Is there a gap in a qutrit chain with the move 11 ↔ 20?

Each site of an infinite chain has the states |0⟩, |1⟩, |2⟩, and H = Σhᵢ, where hᵢ acts on 2 consecutive sites as P₁ + 2P₂, with orthogonal projectors on
P₁: 2|11⟩ − 3|20⟩
P₂: |02⟩
Bound Δ, the infimum of the positive spectrum over all finite defects and domain walls between zero-energy states.

All bounds are rounded outwards (lower ones down, upper ones up). The percentage width comes from the printed bounds.

The moves conserve the count N(1) + 2N(2). Up to period 3, the repeating patterns on which no term acts are 0, 2, 01, 12, 001 and 122.

Upper bounds. H maps a finite defect in such patterns only to other shapes and positions of it, and any positive level among these is at least Δ. A search of thousands of defects for low levels gave these examples:
- …000 2 000… and …000 11 000… form a closed class, which stays in place. On it 13H = [[35,−6], [−6,4]]. Here the lowest level is (39 − √1105)/26 ≤ 0.2215.
- …000 12 000…, …000 111 000… and …000 201 000… form a closed class, which stays in place. On it 13H = [[9,−6,0], [−6,8,−6], [0,−6,35]]. Here the lowest level is at most 0.1436, a root of 169x³ − 676x² + 595x − 72.
- …222 02 000…, …222 112 000…, …222 011 000…, …222 1111 000… and …222 1201 000… form a closed class, which stays in place. On it 13H = [[44,−6,−6,0,0], [−6,13,0,−6,0], [−6,0,13,−6,0], [0,−6,−6,12,−6], [0,0,0,−6,9]]. Here the lowest level is at most 0.0606436, a root of 2197x⁴ − 13182x³ + 22061x² − 10788x + 576.

On 3 sites, h₁+h₂ splits the strings on which it acts into connected classes:
002 (and 3 more with this spectrum): 2
011 020 (and 1 more with this spectrum): [[4,−6], [−6,35]]/13, characteristic polynomial 13x² − 39x + 8, eigenvalues (39 − √1105)/26, (39 + √1105)/26
110 200 (and 1 more with this spectrum): [[4,−6], [−6,9]]/13, eigenvalues 0, 1
111 120 201: [[8,−6,−6], [−6,9,0], [−6,0,9]]/13, eigenvalues 0, 9/13, 17/13

Lower bounds. Let εₘ be the least nonzero level of m consecutive terms with open ends. Terms more than 1 apart commute, so their products are ≥ 0, and ‖h‖ ≤ 2. Squaring the block and adding its translates, as Knabe did, then gives Δ ≥ (mεₘ − 2)/(m − 1), which no length below makes positive. More flexibly, a semidefinite program makes Σᵢⱼhᵢhⱼ/(m − |i − j|) − γΣhᵢ/m + Y⊗1 − 1⊗Y ≥ 0 on the block, where Y acts on the excited states of m − 1 terms, within each class of strings that they connect. Over all translates Y cancels and only distant products are missing, so H² ≥ γH and Δ ≥ γ.
m | largest matrix | εₘ ≥ | in the class of | unknowns in Y | γ | seconds
2 | 3 | 0.2214 | 011 | 2 | fails (≈ −0.91) | 0.02
3 | 5 | 0.0606 | 1111 | 15 | fails (≈ −0.29) | 0.04
4 | 8 | 0.0606 | 11110 | 77 | 0.0539 | 0.4
5 | 13 | 0.0606 | 111100 | 320 | 0.0606434 | 1
6 | 21 | 0.0606 | 0121111 | – | not run | 0.2
7 | 34 | 0.0606 | 00121111 | – | not run | 0.4

What mattered at m = 5. Each version of that inequality is limited by a worst block state (uncertified), whose products at distance 0, 1, … add up to about the best γ, in units of its energy. With Y = 0 it has 11, 23, 32, 23, 11% of its energy on successive terms (averaged over degenerate states), whereas Y forces equal shares.
version | % of its energy in the leading parts of h | products by distance | γ
Y = 0 | P₁: 60, P₂: 40 | 1.401, −1.830, 0.222, ≈0, ≈0 | none
no products beyond distance 1 | P₁: 67, P₂: 33 | 1.328, −1.679 | none
full | P₁: 63, P₂: 37 | 1.3732, −1.4873, 0.1747, ≈0, ≈0 | 0.0606434

So 0.0606434 ≤ Δ ≤ 0.0606436, a width of under 0.001% of the upper bound.